A particle in a floor plan of ten rectangles

A · · ·
B · C D
E F G H
I J · ·

The columns are 3, 4, 1 and 3 wide, and the rows, from the top, 1, 3, 3 and 2 high. Bound the lowest eigenvalue λ of the continuum −∇² in the lettered region, with ψ = 0 on its walls. Is the five-point finite-difference eigenvalue a bound here?

Bounds are rounded outwards (lower ones down, upper ones up). Gaps and percentages come from the printed bounds.

Enlarging the region lowers λ, so the enclosing 11×9 box gives λ ≥ π²(1/121 + 1/81) ≥ 0.2034. Rounding it into a disc of the same area 71 also lowers it (Faber–Krahn), so λ ≥ 2.4048²π/71 ≥ 0.2558. Along a wall-to-wall chord of length ℓ, the kinetic energy is at least π²/ℓ² per unit probability. Summed over the axis-parallel chords through a point, 1/ℓ² is 1/121 + 1/81 = 202/9801 in E; 1/81 + 1/49 = 130/3969 in I; 1/121 + 1/36 = 157/4356 in G and H; 1/121 + 1/25 = 146/3025 in F; 1/49 + 1/25 = 74/1225 in J; 1/36 + 1/16 = 13/144 in C and D; and no less in A and B. So λ ≥ 202π²/9801 ≥ 0.2034.

The inscribed 7×5 rectangle EFIJ gives λ ≤ 74π²/1225 ≤ 0.5963. A better trial state mixes the normalized ground states of three rectangles, each extended by zero: u₁ on EFIJ (7×5, level 0.5963), u₂ on EFGH (11×3, level 1.179) and u₃ on ABEI (3×9, level 1.219). Where they overlap, (∫uᵢuⱼ, ∫∇uᵢ·∇uⱼ) is (0.568, 0.271) for u₁u₂; (0.336, 0.109) for u₁u₃; (0.182, 0.0372) for u₂u₃. These are rounded to the safe side, and ψ = 20u₁ + 2u₂ + 3u₃ has ∫ψ² ≥ 500.944 and ∫|∇ψ|² ≤ 289.4134, so λ ≤ 0.5778.

Hersch's method gives each shared edge its own number p, and adds p∫ψ² over that edge to the energy on one side and −p∫ψ² on the other, which changes nothing in total. Each rectangle then separates into intervals with these Robin coefficients at their ends (∞ at walls), and λ is at least the lowest rectangle's level. The table gives each interval's two coefficients and its ground state, with rounded constants and coordinates measured within the rectangle, and adds up the exact levels, each rounded down.

rectangle | x ends: ground state | y ends: ground state | level ≥
A | (∞, ∞): sin(πx/3) | (−1.19, ∞): sinh(0.769(1−y)) | 1.096 − 0.593 = 0.503
B | (∞, ∞): sin(πx/3) | (−0.77, 1.19): sinh(0.767(3−y) + 0.77) | 1.096 − 0.588 = 0.508
C | (∞, −0.31): sin(1.34x) | (−1.14, ∞): sinh(1.14(3−y)) | 1.806 − 1.294 = 0.512
D | (0.31, ∞): sin(0.668(3−x)) | (−0.27, ∞): sin(0.247(3−y)) | 0.446 + 0.060 = 0.506
E | (∞, 0.01): sin(0.530x) | (0.21, 0.77): sin(0.477(3−y) + 0.55) | 0.280 + 0.227 = 0.507
F | (−0.01, 0.35): cos(0.234x + 0.043) | (0.31, ∞): sin(0.668(3−y)) | 0.054 + 0.446 = 0.500
G | (−0.35, 0.25): cosh(0.440(1−x) + 0.64) | (∞, 1.14): sin(0.836y) | −0.194 + 0.699 = 0.505
H | (−0.25, ∞): sin(0.282(3−x)) | (∞, 0.27): sin(0.654y) | 0.079 + 0.427 = 0.506
I | (∞, −0.2): sin(0.351x) | (∞, −0.21): sin(0.623y) | 0.123 + 0.387 = 0.510
J | (0.2, ∞): sin(0.490(4−x)) | (∞, −0.31): sin(0.514y) | 0.239 + 0.264 = 0.503

Hence λ ≥ 0.500, set by F. Subdividing tightens this. Each row below uses the optimal p on its grid for the lower bound, and Rayleigh–Ritz with piecewise biquadratic functions for the upper one. Graded parts grow as 1:3:5:… from both ends.

parts per side | numbers p | functions | lower | upper | gap/upper | time
1 | 11 | 23 | 0.504 | 0.550 | 8.4% | 8 ms
2 equal | 62 | 125 | 0.519 | 0.543 | 4.4% | 20 ms
4 equal | 284 | 569 | 0.530 | 0.541 | 2.0% | 30 ms
8 equal | 1208 | 2417 | 0.5352 | 0.5399 | 0.87% | 0.1 s
8 graded | 1208 | 2417 | 0.5372 | 0.5395 | 0.43% | 0.1 s
16 graded | 4976 | 9953 | 0.53875 | 0.53940 | 0.12% | 0.5 s

The certificate's 0.500 closes 86% of the gap between Faber–Krahn's 0.2558 and the upper bound 0.53940.

On a box, the five-point Laplacian always underestimates λ. On this region it gives, in floating point:

spacing | inner points | eigenvalue | verdict
1/2 | 239 | 0.54263 | too high
1/3 | 571 | 0.54187 | too high
1/4 | 1045 | 0.54130 | too high
1/6 | 2419 | 0.54064 | too high
1/8 | 4361 | 0.54029 | too high
1/12 | 9949 | 0.53995 | too high

So it is not a lower bound here.